A ground-state bootstrap for a spin-½ chain with XYY, YYX, X and Z terms

Each site n ∈ ℤ has a spin ½, with Pauli matrices Xₙ, Yₙ, Zₙ, and

H = Σₙ [XₙYₙ₊₁Yₙ₊₂ + YₙYₙ₊₁Xₙ₊₂ + 1.5 Xₙ − Zₙ].

Without a trial state, bound ⟨XₙXₙ₊₁⟩ and the energy per site, e, in every translation-invariant ground state.

Bounds are rounded outwards (lower ones down, upper ones up). Widths and percentages come from the printed bounds.

A ground state is stationary and no local operator A can lower its energy, so ⟨[H, A]⟩ = 0 and ⟨A†[H, A]⟩ ≥ 0. Here

[H, Xₙ] = 2i(−Yₙ − Xₙ₋₂Yₙ₋₁Zₙ − Xₙ₋₁ZₙYₙ₊₁ − Yₙ₋₁ZₙXₙ₊₁ − ZₙYₙ₊₁Xₙ₊₂),
[H, Yₙ] = 2i(Xₙ + 1.5Zₙ + Yₙ₋₂Yₙ₋₁Zₙ + ZₙYₙ₊₁Yₙ₊₂),
[H, Zₙ] = 2i(−1.5Yₙ + Xₙ₋₂Yₙ₋₁Xₙ − Yₙ₋₂Yₙ₋₁Yₙ + Xₙ₋₁XₙYₙ₊₁ + Yₙ₋₁XₙXₙ₊₁ + XₙYₙ₊₁Xₙ₊₂ − YₙYₙ₊₁Yₙ₊₂).

A semidefinite program over locally translation-invariant density matrices on four spins gives only ⟨XₙXₙ₊₁⟩ ≥ −1. Each line adds one equation, or the real part of one inequality, rescaled and with its strings translated to the origin. It was picked for its gain and brevity, from up to 12 violated ones tried at that step. Its value at the previous optimum and the program's new bound follow. Any last steps that gained almost nothing are left out.
- A = 2Y₂ − 2iZ₂ + iX₁Z₂: ⟨15X₁ − 10Z₁ − 12X₁X₂ + 24Y₁Y₂ + 38X₁Y₂Y₃ + 34Y₁Y₂X₃ − 8X₁Y₃Y₄ − 8X₁X₂Y₃Y₄ − 8X₁Y₂Y₃X₄⟩ ≤ −24 (was 12.00), and now ⟨XₙXₙ₊₁⟩ ≥ −0.740.
- A = X₁ + 2iY₁ − iY₁X₂: ⟨11X₁ − 14Z₁ − 12X₁X₂ + 8Z₁X₂ + 4X₁X₂Z₃ + 14X₁Y₂Y₃ + 4X₁Z₂X₃ + 18Y₁Y₂X₃ − 8Y₁Y₂X₃X₄⟩ ≤ −8 (was −1.71), and now ⟨XₙXₙ₊₁⟩ ≥ −0.667.
- A = X₂ + 2iY₂ + Z₂: ⟨17X₁ − 13Z₁ + 16Y₁Y₂ + 18X₁Y₂Y₃ + 18Y₁Y₂X₃ − 2Y₁Y₂Z₃ − 2Z₁Y₂Y₃⟩ ≤ −20 (was −16.30), and now ⟨XₙXₙ₊₁⟩ ≥ −0.588.
- A = Y₁: ⟨2X₁ + 3Z₁ + 2Y₁Y₂Z₃ + 2Z₁Y₂Y₃⟩ = 0 (was 0.65), and now ⟨XₙXₙ₊₁⟩ ≥ −0.563.

Starting afresh from ⟨XₙXₙ₊₁⟩ ≤ 1:
- A = X₁Y₂: ⟨2X₁X₂ + X₁Z₂ − 2Y₁Y₂ − 2Z₁X₃ − 2X₁Y₂Z₃Y₄ + 2X₁Z₂Y₃Y₄⟩ = 0 (was 2.00), and now ⟨XₙXₙ₊₁⟩ ≤ 0.766.
- A = Y₁Y₂ − iY₁Z₂: ⟨6X₁ − 3Z₁ + 3X₁X₂ + 4Y₁Y₂ − 2Z₁X₂ + 4X₁Y₂Y₃ + 6Y₁Y₂X₃ + 2Y₁Y₂X₃X₄⟩ ≤ −3 (was 5.98), and now ⟨XₙXₙ₊₁⟩ ≤ 0.741.
- A = Y₁Z₂: ⟨2X₁X₂ + 2X₁Z₂ − 3Y₁Y₂ + 3Z₁Z₂ + 2X₁X₃ − 2Y₁Y₃ + 2Y₁X₂Y₃X₄ − 2Y₁Y₂Y₃Y₄ + 2Y₁Y₂Z₃Z₄⟩ = 0 (was −1.53), and now ⟨XₙXₙ₊₁⟩ ≤ 0.734.

Starting afresh from e ≤ 2.224:
- A = 3Y₁Y₂ − iZ₁Y₂: ⟨30X₁ − 19Z₁ + 9X₁X₂ − 6X₁Z₂ + 12Y₁Y₂ + 22X₁Y₂Y₃ + 20Y₁Y₂X₃ + 6X₁X₂Y₃Y₄⟩ ≤ −9 (was 59.00), and now e ≤ 0.231.
- A = 2X₂ + 2iY₂ − X₁X₂: ⟨X₁ − 5Z₁ + 2X₁Z₂ − 2Y₁Y₂ + 7X₁Y₂Y₃ + 7Y₁Y₂X₃ − 2Y₁Z₂Y₃ − 2X₁Y₂Y₃X₄⟩ ≤ −4 (was 4.57), and now e ≤ −0.026.
- A = X₁ + 2iY₁: ⟨6X₁ − 5Z₁ + 6X₁Y₂Y₃ + 6Y₁Y₂X₃⟩ ≤ −4 (was −1.38), and now e ≤ −0.398.

The state may be averaged over complex conjugation and over the Pauli strings that commute with H, which settles many equations. With the remaining ones that fit the window (for single strings A within it), and the inequalities of all A on k adjacent spins, the bounds are as follows. Widths are those of e, relative to the estimate |e| ≈ 2.20392 from the trial state below.

spins | k | equations | ⟨XₙXₙ₊₁⟩ | e | width / |e| | time
3 | 1 | 1 | −0.850 to 0.969 | −2.508 to −0.504 | 91% | 0.06 s
4 | 2 | 5 | −0.401 to 0.690 | −2.224 to −0.953 | 58% | 0.1 s
5 | 3 | 22 | 0.453 to 0.508 | −2.204638 to −2.150 | 2.5% | 2 s
6 | 3 | 94 | 0.488 to 0.502 | −2.2043 to −2.193 | 0.51% | 28 s

A matrix-product state of bond dimension 32 has ⟨XₙXₙ₊₁⟩ = 0.4996 and proves e ≤ −2.20392. On five spins:

conditions | ⟨XₙXₙ₊₁⟩
equations only | −0.902 to 0.636
equations, k = 1 | −0.336 to 0.595
equations, k = 2 | −0.077 to 0.523
equations, k = 3 | 0.453 to 0.508
e ≤ −2.20392 only | 0.455 to 0.532
equations, k = 3, e ≤ −2.20392 | 0.491 to 0.503

The interval from commutators, of width 0.055, is 1.4 times narrower than the one from the trial energy, of width 0.077. On five spins positivity alone gives e ≥ −2.204704, and commutators raise that to −2.204638, closing about 8% of its gap to −2.20392. Without a trial state, the best bounds are 0.488 ≤ ⟨XₙXₙ₊₁⟩ ≤ 0.502 and −2.2043 ≤ e ≤ −2.193. They come from the first table's row for six spins. The programs' certificates are not printed.